LiH³⁺ at a bond length of 1: finding a lower bound with a short, complete proof

An electron moves around two fixed nuclei on the z axis: A, of charge 3, at z = −0.5, and B, of charge 1, at z = 0.5. Its distances are a from A and b from B. E is the ground-state energy. In atomic units, without the constant Coulomb energy between A and B,
  H = −∇²/2 + V, with V = −3/a − 1/b.
A large variational calculation gives a computed E, which guides the searches but is not used in the proofs. The task is to prove a lower bound without a basis set, and to find an upper bound.

The configurations are |a − b| ≤ 1 ≤ a + b. Let c = (a² + b² − 1)/(2ab), the cosine of the angle between the directions to A and B. The lowest state is unique and has no nodes, so it is a function of a and b. With Δ = ∇²,
  |∇a|² = 1, |∇b|² = 1, ∇a·∇b = c, Δa = 2/a, Δb = 2/b.

The local energy of φ = exp(−S) is
  W = Hφ/φ = V + ΔS/2 − |∇S|²/2.
For any state ψ of this form, integration by parts gives ⟨ψ|H − W|ψ⟩ = ∫|∇ψ − ψ∇φ/φ|²/2 ≥ 0, so E ≥ inf W (Barta's inequality). Here S must be finite inside the region. It may have cusps, but no kink across a surface, which would add a delta function to W. To be checked by hand, the proof must be short, so allow at most 25 terms in the numerator of W minus a constant, as one fraction in a and b. Limits are for ε → 0⁺. Proved bounds are rounded outwards, the window comes from the printed bounds, and its percentage is rounded up.

A beam search adds simple terms to S one at a time, within that limit, with constants sized from the variational calculation. At each step it keeps up to three forms of S, judged by their gap to the computed E and the length of the numerator, and in all it tries about 40. The steps below retrace the winning form, and show in hindsight that all but the last fall short of the final bound. Each new term is compared with others that are picked afterwards, from those that do clearly worse, or from the best few of those that are too long for the search.

Start with S = αa + βb, for which
  W = (α − 3)/a + (β − 1)/b − α²/2 − β²/2 − αβc.
A search over simple configurations finds a few that bound inf W from above.
  At a = 1 + ε, b = ε (at B), εW tends to C₁ = β − 1, which must not be negative.
  At a = 0.2, b = 1.2 (on the axis, on the side of A), W is W₁ = −α²/2 − αβ − β²/2 + 5α + 5β/6 − 95/6.
So inf W ≤ W₁ + 25C₁/6 = −α²/2 − αβ − β²/2 + 5α + 5β − 20 = −15/2 − (α + β − 5)²/2. Whatever the coefficients, that is at most −7.5.

Some candidates for a term γf, with all the coefficients optimized (computed):
  f | terms in the numerator | best γ | inf W
  ln(1 + a) | 12 | no gain (meaning under about 1% of what is left to gain)
  ab/(1 + a + b) | 21 | 1.9 | −5.94
  (a − b)² | 15 | −0.22 | −5.78
  b²/(1 + b²) | 29 | no gain
  (a − b)²/(1 + (a − b)²) | 66 | −0.64 | −6.20
The winning form has f = (a − b)², for which Δf = 12 − 4a/b − 4b/a − 4c, so that S = αa + βb + γ(a − b)².
The optimum has α ≈ 2.65, β ≈ 0.575 and γ ≈ −0.221. To leave room to round the coefficients, aim for E ≥ −5.8.

Round the coefficients to fractions one at a time, optimizing the rest again. Repeat with larger denominators, and keep the shortest proof found. With S = 66a/25 + 29b/50 − 11(a − b)²/50,
  ∂S/∂a = 66/25 − 11(a − b)/25
  ∂S/∂b = 29/50 + 11(a − b)/25
  ΔS = 132/(25a) + 29/(25b) − 66/25 + 22a/(25b) + 22b/(25a) + 22c/25
Multiply W + 5.8 by D = 5000ab, which is positive, one part at a time:
  D(V + 5.8) = −5000a − 15000b + 29000ab
  DΔS/2 = −1100 + 2900a + 13200b + 3300a² − 6600ab + 3300b²
  D|∇S|²/2 = 484ab(6 − a + b)² + 22(29 + 22a − 22b)(6 − a + b)(−1 + a² + b²) + ab(29 + 22a − 22b)²
    = −3828 − 2266a + 2266b + 4312a² + 17297ab + 4312b² + 2266a³ − 6798a²b + 6798ab² − 2266b³ − 484a⁴ + 1936a³b − 2904a²b² + 1936ab³ − 484b⁴
  N = D(W + 5.8) = 2728 + 166a − 4066b − 1012a² + 5103ab − 1012b² − 2266a³ + 6798a²b − 6798ab² + 2266b³ + 484a⁴ − 1936a³b + 2904a²b² − 1936ab³ + 484b⁴
Put a = v + w and b = 1 − v + w, with 0 ≤ v ≤ 1 and w ≥ 0. Then
  N = 400 − 6109v − 821w + 31681v² + 3079w² − 33616v³ + 7744v⁴
    Its terms come closest to cancelling near v = 1, w = 0.13, so try simple squares, including some that are small there, and choose among them by linear programming:
    = 50(1 − v)(2 − 17v)² + 140(1 − 8v)²(1 − v)² + 60(1 − 7w)² + 2v²(1 − v)(111 + 608v) + 11v + 19w + 29v² + 139w²
In the final forms, every term is a product of squares and of factors that are nonnegative in the allowed ranges, so W ≥ −5.8 everywhere, and E ≥ −5.8.

For an upper bound, try ψ = P exp(−S), with S = α(a + b) and P a polynomial. With the parameters optimized (computed), a constant polynomial gives −4.319. Add up to three more terms, one at a time, for as long as each closes at least 5% of the gap to the computed E and leaves the working short.
For the first of them, 13 candidates are tried. The best, and a few of those that do clearly worse, would give:
  (a − b)³: −4.784
  b³: −5.472
  (a − b)⁴: −4.391
  a⁴: −4.338
  a: −4.787
Keep b³.
The other 12 are tried for the next term, and are listed in the same way:
  b: −5.476
  a²: −5.474
  (a − b)³: −5.484
Keep (a − b)³.
The other 11 are tried for the next term, and are listed in the same way:
  a³: −5.485
  ab: −5.485
  b: −5.484
  b⁴: −5.489
Keep b⁴.

Take S = 11(a + b)/4 and P = 2 + 6b³ − (a − b)³ + 2b⁴. By the variational principle E ≤ ⟨WP² + |∇P|²/2⟩/⟨P²⟩, where ⟨X⟩ is the mean of X with weight exp(−2S). Here
  W = V + ΔS/2 − |∇S|²/2 = −1/(4a) + 7/(4b) − 121(1 + c)/16
  P² = 4 − 4a³ + 12a²b − 12ab² + 28b³ + 8b⁴ + a⁶ − 6a⁵b + 15a⁴b² − 32a³b³ + 51a²b⁴ − 42ab⁵ + 49b⁶ − 4a³b⁴ + 12a²b⁵ − 12ab⁶ + 28b⁷ + 4b⁸
  |∇P|²/2 = 9a⁴(1 − c) + 36a³b(c − 1) + 108a²b²(1 − c) + 144ab³(c − 1) + 9b⁴(25 − 7c) + 24a²b³(1 − c) + 48ab⁴(c − 1) + 24b⁵(7 − c) + 32b⁶
Put a = 0.5(λ + μ) and b = 0.5(λ − μ). The volume element is proportional to λ² − μ², with μ from −1 to 1 and λ from 1 to ∞. Every integrand is then a polynomial times exp(−kλ), and the integrals Aₙ of λⁿ exp(−kλ) obey Aₙ = A₀ + nAₙ₋₁/k.
With the exact means, ⟨P²⟩ ≈ 45.606 and ⟨WP² + |∇P|²/2⟩ ≈ −250.31, which proves E ≤ −5.488.

Together, −5.8 ≤ E ≤ −5.488, a window of 0.312. The continuum starts at 0, so the state is bound, and the window is at most 5.7% of its binding energy.